Certified bond orders and charges of a seven-site cluster with nine bonds in the Hubbard model

The seven sites have one orbital each, and the nine bonds are 1–2–3–4–5–6, 1–3, 1–4, 2–5 and 4–7. The Hamiltonian is H = −t Σ hᵢⱼ + U Σ nᵢ↑nᵢ↓, where hᵢⱼ = Σσ (c†ᵢσ cⱼσ + h.c.) hops along a bond. Here t = −1 and U = 4, so energies are in units of |t|.

Consider the lowest state of this finite lattice model with four electrons and total spin S = Sᶻ = 0, or the equal mixture if there are several. We bound its expectation values of 12 local operators X, such as h₁₂, n₁, n₆↑n₆↓ and S₂·S₅. A bond's order is ⟨hᵢⱼ⟩/2.

Bounds are rounded outwards (lower ones down, upper ones up, after a tiny safety margin that can shift even round values). Ratios and percentages come from the printed numbers.

The one-electron levels are −2.406, −1, −0.797, −0.487, 0.721, 1 and 2.969, so four free electrons close a shell below a gap of 0.203. Site by site, the frontier orbitals are (0.71, 0, −0.71, 0, 0, 0, 0) at −1 and (0.10, 0.25, 0.10, −0.44, −0.41, 0.51, 0.55) at −0.797. A Lanczos vector of spin 0 over 441 determinants shows that the lowest singlet has ⟨H⟩ ≤ −5.6206, against −5.2818 for the best determinant found, a correlation energy of 0.3388. So that singlet's ⟨X⟩ lies between the least and greatest values over all moments that obey its ceiling on ⟨H⟩, make ⟨A†B⟩ a positive semidefinite matrix, and have ⟨A†Z⟩ = 0 for Z = Σnᵢ − 4 and the total Sᶻ and S⁺. They are also invariant under spin rotations and the symmetry (1↔3). A and B run over 1, cᵢσ, nᵢ, nᵢ↑nᵢ↓, cᵢ↑cᵢ↓ and the spins Sᵢ and the families below, together with adjoints, spin-rotated images and i ↔ j.

level | added | moments | ⟨H⟩ ≥ | room under the ceiling | room/correlation energy | seconds for all X
1 | nᵢ↓cᵢ↑ on the 7 sites | 170 | −6.1898 | 0.5692 | 168% | 1.2
2 | Sᶻᵢcⱼ↑ + S⁻ᵢcⱼ↓ on the 9 bonds; Sᶻᵢcₖ↑ + S⁻ᵢcₖ↓ on the 8 pairs i, k two bonds apart | 606 | −5.6932 | 0.0726 | 21% | 8.2
3 | c†ⱼ↓cᵢ↑cᵢ↓ on the 9 bonds; nᵢcⱼ↑ on the 9 bonds; c†ᵢσ cⱼσ′ and cᵢσ cⱼσ′ on the 9 bonds | 1404 | −5.6438 | 0.0232 | 6.8% | 61
4 | stationarity conditions, ⟨[H, A†B]⟩ = 0, true of any eigenstate, for A and B of the form cᵢ↑ or nᵢ↓cᵢ↑ | 1404 | −5.6423 | 0.0217 | 6.4% | 59

Each end of each interval on ⟨X⟩ has its own verified certificate.

X | free electrons | level 1 | level 2 | level 3 | level 4 | symmetry-averaged trial state
h₁₂ | −0.519 | [−1.03, 0.03] | [−0.68, −0.37] | [−0.622, −0.461] | [−0.572, −0.507] | −0.535
h₁₃ | −1.663 | [−1.44, 0.65] | [−0.82, −0.37] | [−0.718, −0.507] | [−0.670, −0.540] | −0.645
h₁₄ | −0.627 | [−1.06, −0.06] | [−0.74, −0.39] | [−0.651, −0.466] | [−0.600, −0.516] | −0.551
h₂₅ | −0.888 | [−1.51, 0.04] | [−1.15, −0.63] | [−1.031, −0.744] | [−0.970, −0.805] | −0.911
h₄₇ | −0.486 | [−1.50, 0.07] | [−1.11, −0.60] | [−1.019, −0.739] | [−0.966, −0.804] | −0.916
h₁₂ − h₄₇ | −0.033 | [−0.85, 1.26] | [0.00, 0.67] | [0.152, 0.527] | [0.246, 0.447] | 0.381
n₁ | 1.168 | [0.25, 0.99] | [0.583, 0.770] | [0.634, 0.727] | [0.650, 0.702] | 0.677
n₆ | 0.085 | [−0.01, 1.01] | [0.18, 0.72] | [0.294, 0.601] | [0.344, 0.541] | 0.428
n₄↑n₄↓ | 0.085 | [−0.001, 0.192] | [0.007, 0.089] | [0.0196, 0.0674] | [0.0351, 0.0482] | 0.0429
n₆↑n₆↓ | 0.002 | [−0.001, 0.140] | [−0.001, 0.027] | [−0.0001, 0.0126] | [0.0016, 0.0075] | 0.0024
S₁·S₃ | −0.259 | [−0.69, 0.69] | [−0.078, 0.115] | [0.016, 0.097] | [0.021, 0.086] | 0.079
S₂·S₅ | −0.074 | [−0.59, 0.59] | [−0.24, −0.02] | [−0.179, −0.067] | [−0.156, −0.086] | −0.126

Level 3 proves that ⟨h₁₂⟩ > ⟨h₄₇⟩. Level 4 proves that the interaction lowers ⟨S₂·S₅⟩. Subtracting level 4's intervals of h₁₂ and h₄₇ would give [0.232, 0.459], 1.13 times as wide as bounding the difference itself. Stationarity narrows the intervals by 20% for S₁·S₃ up to 73% for n₄↑n₄↓.

A worse trial state raises the ceiling. At level 3 the interval for h₄₇ then grows like this:

ceiling raised by | room | interval | width/√room
0 | 0.0232 | [−1.019, −0.739] | 1.8
0.02 | 0.0432 | [−1.062, −0.682] | 1.8
0.07 | 0.0932 | [−1.135, −0.576] | 1.8
0.3 | 0.3232 | [−1.327, −0.262] | 1.9

From the first row to the third, the width goes as the room to the power 0.50, near the ½ expected if the least energy at fixed ⟨X⟩ is quadratic in ⟨X⟩.